Relaxation rate of a kinetically constrained three-state chain

In equilibrium the sites of an infinite chain independently hold 0, 1 or 2, with probabilities 1/3, 1/3 and 1/3. Site i is redrawn at rate 1 in the surroundings 0·0, 0·1, 1·0, 1·1, 1·2, 2·1 (the dot is site i), and is frozen otherwise. Bound the generator's gap Δ.

All bounds are rounded outwards (lower ones down, upper ones up). The percentage width comes from the printed bounds.

Minus the generator is H = Σhᵢ, where hᵢ = g(1 − average over site i), and the rate g depends on the context, which is written with a dot for that site. A site with 1 on its right is always mobile, so that string can spread to free any site, and only constants are invariant.

On 2 free sites (in parentheses) between fixed ones, the slowest blocks of H are
0(00,01,10,11,12,20,21)2 (and 1 more with this spectrum): [[2,0,−1,0,0,−1,0], [0,2,0,−1,0,0,−1], [−1,0,4,−1,−1,−1,0], [0,−1,−1,4,−1,0,−1], [0,0,−1,−1,2,0,0], [−1,0,−1,0,0,2,0], [0,−1,0,−1,0,0,2]]/3, characteristic polynomial x(x − 1)²(3x² − 6x + 1)(9x² − 18x + 7), eigenvalues 0, (3 − √6)/3, (3 − √2)/3, 1 (×2), (3 + √2)/3, …
1(00,01,02,10,11,12,20,21,22)2 (and 1 more with this spectrum): [[2,0,0,−1,0,0,−1,0,0], [0,2,0,0,−1,0,0,−1,0], [0,0,2,0,0,−1,0,0,−1], [−1,0,0,4,−1,−1,−1,0,0], [0,−1,0,−1,4,−1,0,−1,0], [0,0,−1,−1,−1,4,0,0,−1], [−1,0,0,−1,0,0,2,0,0], [0,−1,0,0,−1,0,0,2,0], [0,0,−1,0,0,−1,0,0,2]]/3, characteristic polynomial x(x − 1)⁴(3x² − 6x + 1)², eigenvalues 0, (3 − √6)/3 (×2), 1 (×4), (3 + √6)/3 (×2)
2(01,10,11,12,21)2: [[2,0,−1,0,−1], [0,2,−1,−1,0], [−1,−1,4,−1,−1], [0,−1,−1,2,0], [−1,0,−1,0,2]]/3, eigenvalues 0, 1/3, 1 (×2), 5/3

Upper bounds. A test function Σₓe^(ikx)uₓ gives Δ ≤ f/S, its Dirichlet form over its variance, per site. Below, [w] is 1 where the string w occurs and 0 elsewhere. For u = [222] at k = 0, f sums probability × rate × |change|² over one direction of each move that contributes: 1(2→0)22 1/81 × 1/3 × 1; 1(2→1)22 1/81 × 1/3 × 1; 22(2→0)1 1/81 × 1/3 × 1; 22(2→1)1 1/81 × 1/3 × 1. S is the Fourier sum of the covariances at all distances. The best few distinct bounds from each length of string, with k the best multiple of π/2 or π/3 for each u:
u | mean | covariance at distance 0, 1, … | k | S | f | Δ ≤
[0] | 1/3 | 2/9 | 0 | 2/9 | 4/27 | 2/3
[02] | 1/9 | 8/81, −1/81 | π | 10/81 | 2/27 | 3/5
[22] | 1/9 | 8/81, 2/81 | 0 | 4/27 | 4/81 | 1/3
[022] | 1/27 | 26/729, −1/729, −1/729 | π/2 | 28/729 | 4/243 | 3/7
[222] | 1/27 | 26/729, 8/729, 2/729 | 0 | 46/729 | 4/243 | 6/23
Optimizing u on 1, 2, 3, 4, 5 sites (2, 6, 18, 54, 162 parameters, 0.1 s) gives Δ ≤ 2/3, 0.255, 0.128, 0.0874, 0.0706 at k = 0.

Lower bounds. Let εₘ be the least nonzero level of m consecutive terms with the worst fixed boundary. Terms more than 1 apart commute, so their products are ≥ 0, and ‖h‖ ≤ 1. Squaring the block and adding its translates, as Knabe did, then gives Δ ≥ (mεₘ − 1)/(m − 1), which no length below makes positive. More flexibly, a semidefinite program makes Σᵢⱼhᵢhⱼ/(m − |i − j|) − γΣhᵢ/m + Y⊗1 − 1⊗Y ≥ 0 on the block, where Y acts on the excited states of m − 1 terms, within each class of strings that they connect. Over all translates Y cancels and only distant products are missing, so H² ≥ γH and Δ ≥ γ.
m | largest matrix | εₘ ≥ | that boundary | unknowns in Y | γ | seconds
2 | 9 | 0.1835 | 0…2 | 18 | fails (≈ −0.50) | 0.03
3 | 27 | 0.0744 | 1…2 | 260 | fails (≈ −0.034) | 0.1
4 | 81 | 0.0511 | 1…2 | 2793 | 0.0109 | 6
5 | 243 | 0.0400 | 1…2 | – | not run | 0.2

What mattered at m = 4. Each version of that inequality is limited by a worst block state (uncertified), whose products at distance 0, 1, … add up to about the best γ, in units of its energy. With Y = 0 it has 13, 37, 37, 13% of its energy on successive terms (averaged over degenerate states), whereas Y forces equal shares.
version | % of its energy in the leading contexts | products by distance | γ
Y = 0 | 1·2: 40, 2·1: 40, 1·1: 8, 0·1: 4, the rest: 8 | 1.000, −1.353, 0.147, 0.004 | none
no products beyond distance 1 | 1·2: 33, 2·1: 33, 0·0: 12, 1·1: 9, the rest: 13 | 1.000, −1.205 | none
full | 1·2: 39, 2·1: 39, 0·0: 6, 0·1: 6, the rest: 10 | 1.0000, −1.0755, 0.0851, 0.0014 | 0.0109

So 0.0109 ≤ Δ ≤ 0.0706, a width of 85% of the upper bound.